A ferromagnet with one antiferromagnetic bond on a graph of six sites and eleven bonds

For spins ½, Dᵢⱼ = 1/4 − Sᵢ·Sⱼ projects a pair on its singlet. Up to which K is the polarized state, of energy 0, a ground state?
  (a) H = D₁₂ + 2D₁₃ + 2D₁₄ + D₂₃ + 2D₂₄ + D₃₅ + 2D₃₆ + 2D₄₅ + 2D₄₆ + D₅₆ − K·D₂₅
  (b) H = D₁₂ + D₁₃ + D₁₄ + D₂₃ + D₂₄ + D₂₅ + D₃₅ + D₃₆ + D₄₅ + D₅₆ − K·D₄₆
  (c) H = D₁₂ + D₁₃ + D₁₄ + D₂₃ + D₂₄ + D₃₅ + D₃₆ + D₄₅ + D₄₆ + D₅₆ − K·D₂₅
  (d) H = 2D₁₂ + 2D₁₄ + D₂₃ + D₂₄ + 2D₂₅ + D₃₅ + 2D₃₆ + D₄₅ + 2D₄₆ + 2D₅₆ − K·D₁₃

Bounds are rounded outwards (lower ones down, upper ones up).

(a) By the octopus inequality of Caputo, Liggett and Richthammer, a star of positive couplings obeys Σᵢ JᵢDₖᵢ ≥ Σ JᵢJⱼDᵢⱼ/ΣJ, summed over the pairs of its ends, just as a star of conductances equals a mesh. Remove sites 1, 6, 3 and 4 in turn:
  D₁₂ + 2D₁₃ + 2D₁₄ ≥ (2/5)D₂₃ + (2/5)D₂₄ + (4/5)D₃₄, making (7/5)D₂₃ and (12/5)D₂₄
  2D₃₆ + 2D₄₆ + D₅₆ ≥ (4/5)D₃₄ + (2/5)D₃₅ + (2/5)D₄₅, making (8/5)D₃₄, (7/5)D₃₅ and (12/5)D₄₅
  (7/5)D₂₃ + (8/5)D₃₄ + (7/5)D₃₅ ≥ (28/55)D₂₄ + (49/110)D₂₅ + (28/55)D₄₅, making (32/11)D₂₄ and (32/11)D₄₅
  (32/11)D₂₄ + (32/11)D₄₅ ≥ (16/11)D₂₅, making (19/10)D₂₅
So H ≥ (19/10 − K)D₂₅, whatever the number of flipped spins.

One flipped spin with amplitudes cᵢ has 2⟨ψ|Dᵢⱼ|ψ⟩ = (cᵢ − cⱼ)². Take the network's voltages, in reverse order: c₂ = 10, c₅ = 0,
  c₄ = (c₂ + c₅)/2 = 5
  c₃ = (7c₂ + 7c₅ + 8c₄)/22 = 5
  c₆ = (2c₃ + 2c₄ + c₅)/5 = 4
  c₁ = (c₂ + 2c₃ + 2c₄)/5 = 6
Then 2⟨ψ|H|ψ⟩ = 4² + 2·1² + 2·1² + 5² + 2·5² + 5² + 2·1² + 2·5² + 2·1² + 4² − 10²K = 190 − 100K. The threshold is exactly K = 19/10 = 1.9.

Subtracting the mean of c leaves this unchanged, and makes the squared norm 202 − 30²/6 = 52. At K = 2, then, the ground-state energy is at least 19/10 − 2 = −1/10 = −0.1 and at most (190 − 200)/(2·52) = −5/52 ≤ −0.0961. Numerically (uncertified) it is −0.0963.

(b) Remove sites 1, 2, 3 and 5 in turn:
  D₁₂ + D₁₃ + D₁₄ ≥ (1/3)D₂₃ + (1/3)D₂₄ + (1/3)D₃₄, making (4/3)D₂₃ and (4/3)D₂₄
  (4/3)D₂₃ + (4/3)D₂₄ + D₂₅ ≥ (16/33)D₃₄ + (4/11)D₃₅ + (4/11)D₄₅, making (9/11)D₃₄, (15/11)D₃₅ and (15/11)D₄₅
  (9/11)D₃₄ + (15/11)D₃₅ + D₃₆ ≥ (27/77)D₄₅ + (9/35)D₄₆ + (3/7)D₅₆, making (12/7)D₄₅ and (10/7)D₅₆
  (12/7)D₄₅ + (10/7)D₅₆ ≥ (60/77)D₄₆, making (57/55)D₄₆
So H ≥ (57/55 − K)D₄₆.

The voltages are c₄ = 55, c₆ = 0,
  c₅ = (6c₄ + 5c₆)/11 = 30
  c₃ = (15c₅ + 11c₆ + 9c₄)/35 = 27
  c₂ = (4c₃ + 4c₄ + 3c₅)/11 = 38
  c₁ = (c₂ + c₃ + c₄)/3 = 40
Then 2⟨ψ|H|ψ⟩ = 2² + 13² + 15² + 11² + 17² + 8² + 3² + 27² + 25² + 30² − 55²K = 3135 − 3025K. The threshold is exactly K = 57/55 ≈ 1.0364.

The squared norm becomes 7698 − 190²/6 = 5044/3. At K = 2, then, the ground-state energy is at least 57/55 − 2 = −53/55 ≥ −0.9637 and at most (3135 − 6050)/(2·(5044/3)) ≤ −0.8668. Numerically it is −0.896.

(c) Remove sites 1, 6, 3 and 4 in turn:
  D₁₂ + D₁₃ + D₁₄ ≥ (1/3)D₂₃ + (1/3)D₂₄ + (1/3)D₃₄, making (4/3)D₂₃ and (4/3)D₂₄
  D₃₆ + D₄₆ + D₅₆ ≥ (1/3)D₃₄ + (1/3)D₃₅ + (1/3)D₄₅, making (2/3)D₃₄, (4/3)D₃₅ and (4/3)D₄₅
  (4/3)D₂₃ + (2/3)D₃₄ + (4/3)D₃₅ ≥ (4/15)D₂₄ + (8/15)D₂₅ + (4/15)D₄₅, making (8/5)D₂₄ and (8/5)D₄₅
  (8/5)D₂₄ + (8/5)D₄₅ ≥ (4/5)D₂₅, making (4/3)D₂₅
So H ≥ (4/3 − K)D₂₅.

The voltages are c₂ = 6, c₅ = 0,
  c₄ = (c₂ + c₅)/2 = 3
  c₃ = (2c₂ + 2c₅ + c₄)/5 = 3
  c₆ = (c₃ + c₄ + c₅)/3 = 2
  c₁ = (c₂ + c₃ + c₄)/3 = 4
Then 2⟨ψ|H|ψ⟩ = 2² + 1² + 1² + 3² + 3² + 3² + 1² + 3² + 1² + 2² − 6²K = 48 − 36K. The threshold is exactly K = 4/3 ≈ 1.3333.

The squared norm becomes 74 − 18²/6 = 20. At K = 2, then, the ground-state energy is at least 4/3 − 2 = −2/3 ≥ −0.6667 and at most (48 − 72)/(2·20) = −3/5 = −0.6. Numerically it is −0.618.

(d) Remove sites 6, 5, 2 and 4 in turn:
  2D₃₆ + 2D₄₆ + 2D₅₆ ≥ (2/3)D₃₄ + (2/3)D₃₅ + (2/3)D₄₅, making (5/3)D₃₅ and (5/3)D₄₅
  2D₂₅ + (5/3)D₃₅ + (5/3)D₄₅ ≥ (5/8)D₂₃ + (5/8)D₂₄ + (25/48)D₃₄, making (13/8)D₂₃, (13/8)D₂₄ and (19/16)D₃₄
  2D₁₂ + (13/8)D₂₃ + (13/8)D₂₄ ≥ (13/21)D₁₃ + (13/21)D₁₄ + (169/336)D₃₄, making (55/21)D₁₄ and (71/42)D₃₄
  (55/21)D₁₄ + (71/42)D₃₄ ≥ (3905/3801)D₁₃, making (298/181)D₁₃
So H ≥ (298/181 − K)D₁₃.

The voltages are c₁ = 181, c₃ = 0,
  c₄ = (110c₁ + 71c₃)/181 = 110
  c₂ = (16c₁ + 13c₃ + 13c₄)/42 = 103
  c₅ = (6c₂ + 5c₃ + 5c₄)/16 = 73
  c₆ = (c₃ + c₄ + c₅)/3 = 61
Then 2⟨ψ|H|ψ⟩ = 2·78² + 2·71² + 103² + 7² + 2·30² + 73² + 2·61² + 37² + 2·49² + 2·12² − 181²K = 53938 − 32761K. The threshold is exactly K = 298/181 ≈ 1.6464.

The squared norm becomes 64520 − 528²/6 = 18056. At K = 2, then, the ground-state energy is at least 298/181 − 2 = −64/181 ≥ −0.3536 and at most (53938 − 65522)/(2·18056) = −724/2257 ≤ −0.3207. Numerically it is −0.323.